Lower bounds from spin-reflection positivity for a 10-site piece of the triangular lattice in the attractive Hubbard model

The sites, with one orbital each, lie on a triangular grid:

 1   2       3
       4   5   6
     7   8   9  10

The 15 nearest-neighbour bonds are 1–2, 4–5–6, 7–8–9–10, 2–4, 3–5, 3–6, 4–7, 4–8, 5–8, 5–9, 6–9 and 6–10. The Hamiltonian is H = −t Σ hᵢⱼ + Σ εᵢnᵢ + U Σ nᵢ↑nᵢ↓, where hᵢⱼ = Σσ (c†ᵢσ cⱼσ + h.c.) hops along a bond. Here t = 1 and U = −8, so energies are in units of t. The site energy εᵢ is 3 on site 3, and 0 elsewhere.

E(N) is the lowest energy of this finite lattice model with N electrons. We certify E(12) and its even neighbours.

Bounds are rounded outwards (lower ones down, upper ones up), unless marked ≈. Differences and percentages come from the printed numbers, and errors marked < are rounded up.

Every multiplet of 12 electrons has a state with six of each spin. Its amplitudes form a 210×210 matrix W, indexed by the up and down occupations a and b. H acts as L(W) = TW + WT + D∘W, where T is the one-body operator for six spinless fermions, ∘ multiplies entries and D(a, b) = −8a·b. So D is minus a Gram matrix.

Replacing a Hermitian W by |W| can't raise that term and changes no other, so some lowest state has W₀ ⪰ 0 (Lieb). If W ≻ 0 and L(W) ⪰ eW, then E(12) tr(W₀W) = tr(W₀L(W)) ≥ e tr(W₀W). This matrix form of Barta's bound needs only 210×210 factorizations for 44,100 amplitudes. The one-electron levels are −3.504, −1.940, −1.013, −0.133, 0.302, 0.645, 1.348, 1.749, 2.012 and 3.533. W = 1 has L(W) = 2T − 48, so the lowest six give e ≈ 2×(−5.643) − 48 = −59.286. The best determinant found gives −50.37149 and a converged Lanczos vector −51.39546. Errors below are measured from the latter, as shares of the correlation energy between the two, 1.02397.

The matrix exp(−βT) is a number-projected BCS state, and multiplying its entries by exp(−gD), a Gutzwiller factor, keeps it positive. With tr W² = 1 and δ = 10⁻⁷ added to the diagonal, the largest e and the Rayleigh quotient bracket E(12) (a dash is below −200):

β | g = 0 | g = 0.05 | g = 0.1 | g = 0.2 | g = 0.3
0.1 | [−55.4, −47.6] | [−56.5, −47.0] | [−57.3, −46.5] | [−58.4, −45.8] | [−58.9, −45.5]
0.2 | [−52.9, −49.3] | [−54.4, −48.8] | [−55.7, −48.2] | [−57.5, −47.1] | [−58.5, −46.6]
0.3 | [−66, −49.7] | [−52.8, −49.9] | [−54.3, −49.4] | [−56.7, −48.2] | [−58.1, −47.4]
0.5 | [−129, −49.1] | [−58.3, −50.56] | [−52.5, −50.62] | [−55.5, −49.4] | [−57.5, −48.4]
1 | [–, −46.4] | [−77, −49.6] | [−56.3, −50.89] | [−54.2, −50.41] | [−56.5, −49.2]
2 | [–, −43.9] | [−93, −47.6] | [−65, −49.8] | [−58.6, −50.53] | [−58.4, −49.4]

The best lower bound here, at β = 0.5 and g = 0.1, errs by 108%, and the best upper bound, at β = 1 and g = 0.1, by 49%. Lanczos vectors grown from W = 1 needn't be positive, so δ is tuned for their lower bounds.

steps | least eigenvalue of W | δ | E(12) ≥ | error | E(12) ≤ | error
4 | −0.02 | 0.1 | −53.59 | 214% | −50.762 | 62%
8 | −0.007 | 0.1 | −54.63 | 316% | −51.224 | 17%
12 | −0.02 | 0.1 | −54.08 | 262% | −51.345 | 4.9%
16 | −0.003 | 0.03 | −53.64 | 219% | −51.382 | 1.3%
24 | −5×10⁻⁴ | 0.003 | −53.19 | 175% | −51.3937 | 0.17%
32 | −3×10⁻⁴ | 0.001 | −52.87 | 144% | −51.39533 | 0.013%
48 | −4×10⁻⁶ | 3×10⁻⁵ | −51.59 | 19% | −51.39546 | <0.0010%

After 138 Lanczos steps, W's eigenvalues begin 0.524, 0.358, 0.307, 0.259 and 0.234. With δ = 10⁻⁹ it proves −51.39548 ≤ E(12) ≤ −51.39546, in 0.4 s. Other sectors go the same way.

N | size of W | free electrons | E(N) ≥ | E(N) ≤ | E(N) − E(N − 2)
6 | 120 | −12.914 | −28.0327 | −28.0326 | –
8 | 210 | −13.180 | −36.1372 | −36.1371 | [−8.1046, −8.1044]
10 | 252 | −12.576 | −43.8496 | −43.8495 | [−7.7125, −7.7123]
12 | 210 | −11.286 | −51.3955 | −51.3954 | [−7.5460, −7.5458]
14 | 120 | −8.590 | −58.6436 | −58.6435 | [−7.2482, −7.2480]
16 | 45 | −5.092 | −65.6058 | −65.6057 | [−6.9623, −6.9621]

So at N = 12 the next pair costs 0.2976 to 0.2980 more than the last, against 1.406 for free electrons.